A lower bound from overlapping impurity models for a C₂₀H₁₂ hydrocarbon with one pentagon, three hexagons and one heptagon in the Hubbard model

The molecule is C₂₀H₁₂, with the SMILES C1=CC2=CC=CC3=C4C=CC=C4C4=CC=CC(=C1)C4=C23. Its 20 carbons, numbered in that order, have one π orbital each, and the 24 bonds are 1–2–…–18, 19–20, 1–18, 3–20, 7–20, 8–12, 13–19 and 17–19. The Hamiltonian is H = −t Σ hᵢⱼ + U Σ nᵢ↑nᵢ↓, where hᵢⱼ = Σσ (c†ᵢσ cⱼσ + h.c.) hops along a bond. Here t = 1 and U = 4, so energies are in units of t.

We bound E₀, the lowest energy of this finite lattice model with 20 π electrons, by writing H as small impurity models plus free electrons.

Bounds are rounded outwards (lower ones down, upper ones up). Gaps and their percentages come from the printed numbers.

The Hückel levels are −2.591, −2.106, −2.042, −1.576, −1.384, −1.316, −1 (twice), −0.478, −0.438, 0.128, 0.643, 1 (twice), 1.329, 1.531, 1.754, 1.867, 2.139 and 2.540, so 20 free electrons close a shell below a gap of 0.566. The best determinant found, with Sᶻ = 1, gives −10.386 and a matrix-product state of bond dimension 320 gives E₀ ≤ −12.829. The difference, 2.443, serves as the correlation energy.

Let P be the spin-summed density matrix of free electrons at a temperature τ. For τ = 1, the best of seven tried for single atoms, the chemical potential is −0.003 and the occupations, each rounded from its full value, are 1.86, 1.78, 1.77, 1.66, 1.60, 1.58, 1.46 (×2), 1.23, 1.21, 0.93, 0.69, 0.54 (×2), 0.42, 0.35, 0.29, 0.27, 0.21 and 0.15. In P, atom i is tied to just one other orbital, its bath fᵢ ∝ Σ Pᵢⱼcⱼ over j ≠ i. Since 4n↑n↓ = 2(n − 1)² + 2(n − 1), we take from H, for each atom, the two-orbital piece 2(nᵢ − 1)² − vΣσ(c†ᵢσfᵢσ + h.c.) + a(nᵢ − 1) + b(Σσ f†ᵢσfᵢσ − 1), with fᵢ normalized. What remains has no interaction, and the lowest energies of all the parts add up to a lower bound, although the fᵢ overlap. A piece's lowest energy is taken over all electron numbers. Below, fᵢ is row i of 100P, rounded and without its smallest entries, for the first of the equivalent atoms; v, a and b are tuned; and the slack is the piece's mean in the symmetry-averaged trial state less its bound.

atoms | fᵢ ∝ | v | a | b | energy ≥ | slack
1 | 41c₂ + 41c₁₈ − 3c₄ − 3c₁₆ − 2c₁₉ − 2c₂₀ | 0.57 | 0.04 | 0.01 | −0.5166 | 0.107
2, 18 | 41c₁ + 38c₃ − 3c₁₇ − 2c₅ − 2c₇ − 2c₁₉ | 0.64 | 0.03 | −0.01 | −0.6245 | 0.187
3, 17 | 39c₄ + 38c₂ + 37c₂₀ − 5c₆ − 3c₁₈ − 2c₈ − 2c₁₃ − 2c₁₇ | 0.72 | 0.03 | −0.01 | −0.7533 | 0.160
4, 16 | 41c₅ + 39c₃ − 5c₇ − 3c₁ − 2c₁₉ | 0.58 | 0.05 | 0.03 | −0.5316 | 0.124
5, 15 | 41c₄ + 41c₆ − 5c₂₀ − 2c₂ − 2c₈ | 0.64 | 0.03 | 0.02 | −0.6244 | 0.101
6, 14 | 41c₅ + 39c₇ − 5c₃ − 2c₉ − 2c₁₂ − 2c₁₉ | 0.58 | 0.02 | 0.02 | −0.5316 | 0.124
7, 13 | 39c₆ + 37c₂₀ + 36c₈ − 5c₄ − 4c₁₃ − 2c₂ − 2c₁₀ − 2c₁₁ − 2c₁₇ | 0.71 | 0.03 | 0.04 | −0.7368 | 0.153
8, 12 | 39c₉ + 37c₁₂ + 36c₇ − 4c₁₉ − 3c₁₁ − 2c₃ − 2c₅ − 2c₁₀ − 2c₁₄ | 0.71 | 0.05 | 0.1 | −0.7370 | 0.199
9, 11 | 41c₁₀ + 39c₈ − 3c₁₂ − 2c₆ − 2c₁₁ − 2c₁₃ − 2c₂₀ | 0.58 | 0.04 | 0.1 | −0.5318 | 0.191
10 | 41c₉ + 41c₁₁ − 2c₇ − 2c₈ − 2c₁₂ − 2c₁₃ | 0.64 | 0.03 | 0.12 | −0.6250 | 0.115
19, 20 | 37c₁₃ + 37c₁₇ + 37c₂₀ − 5c₁₅ − 4c₈ − 2c₁ − 2c₂ − 2c₄ − 2c₆ − 2c₁₁ | 0.66 | 0.03 | −0.01 | −0.6562 | 0.170

The 20 pieces add up to at least −12.596. H's one-body matrix less theirs has eigenvalues e = −0.883, −0.545, −0.449, −0.236, −0.159, −0.148, −0.096, −0.066, −0.038 (twice), −0.036 (twice), −0.034, −0.030, 0.030, 0.052, 0.133, 0.154, 0.396 and 0.648, and the remainder is Σ e(n − 1) over those orbitals. With 20 electrons Σ e(n − 1) is at least −3.935, so E₀ ≥ −3.935 − 12.596 = −16.531. The 20 pieces' slacks add up to 3.040, which is 82% of the 3.702 between this and the upper bound. The pieces take so much hopping that the gap at the Fermi level shrinks from 0.566 to almost nothing in the remainder.

With P unrounded, τ sets how far the baths reach. A piece can also be a bond with its baths (orthogonalized to it and each other), any one-body terms and tuned shares of U. Each bound is found and verified in about 0.2 s for atoms and 1.6 s for bonds, and gaps are shares of the correlation energy.

τ | neighbours' share of Σ Pᵢⱼ², i ≠ j | E₀ ≥ from 20 atoms | gap | E₀ ≥ from 24 bonds | gap
0.1 | 85% | −18.846 | 246% | −16.808 | 163%
0.2 | 88% | −18.168 | 219% | −16.238 | 140%
0.3 | 91% | −17.659 | 198% | −15.729 | 119%
0.5 | 95% | −16.970 | 170% | −15.059 | 91%
0.7 | 97% | −16.649 | 156% | −14.721 | 77%
1 | 99% | −16.514 | 151% | −14.493 | 68%
2 | 99.9% | −16.620 | 155% | −14.734 | 78%

Without baths, the bounds and gaps are −27.435 (598%) for atoms, −23.279 (428%) for bonds, −18.428 (229%) for triples and −15.626 (114%) for connected sets of four. At best, −14.493 ≤ E₀ ≤ −12.829. At other U, the best of those temperatures give:

U | best determinant | E₀ ≤ | τ | E₀ ≥ from atoms | gap | τ | E₀ ≥ from bonds | gap
2 | −17.759 | −18.915 | 0.5 | −20.981 | 179% | 0.5 | −19.900 | 85%
8 | −5.421 | −7.237 | 2 | −10.781 | 195% | 2 | −8.596 | 75%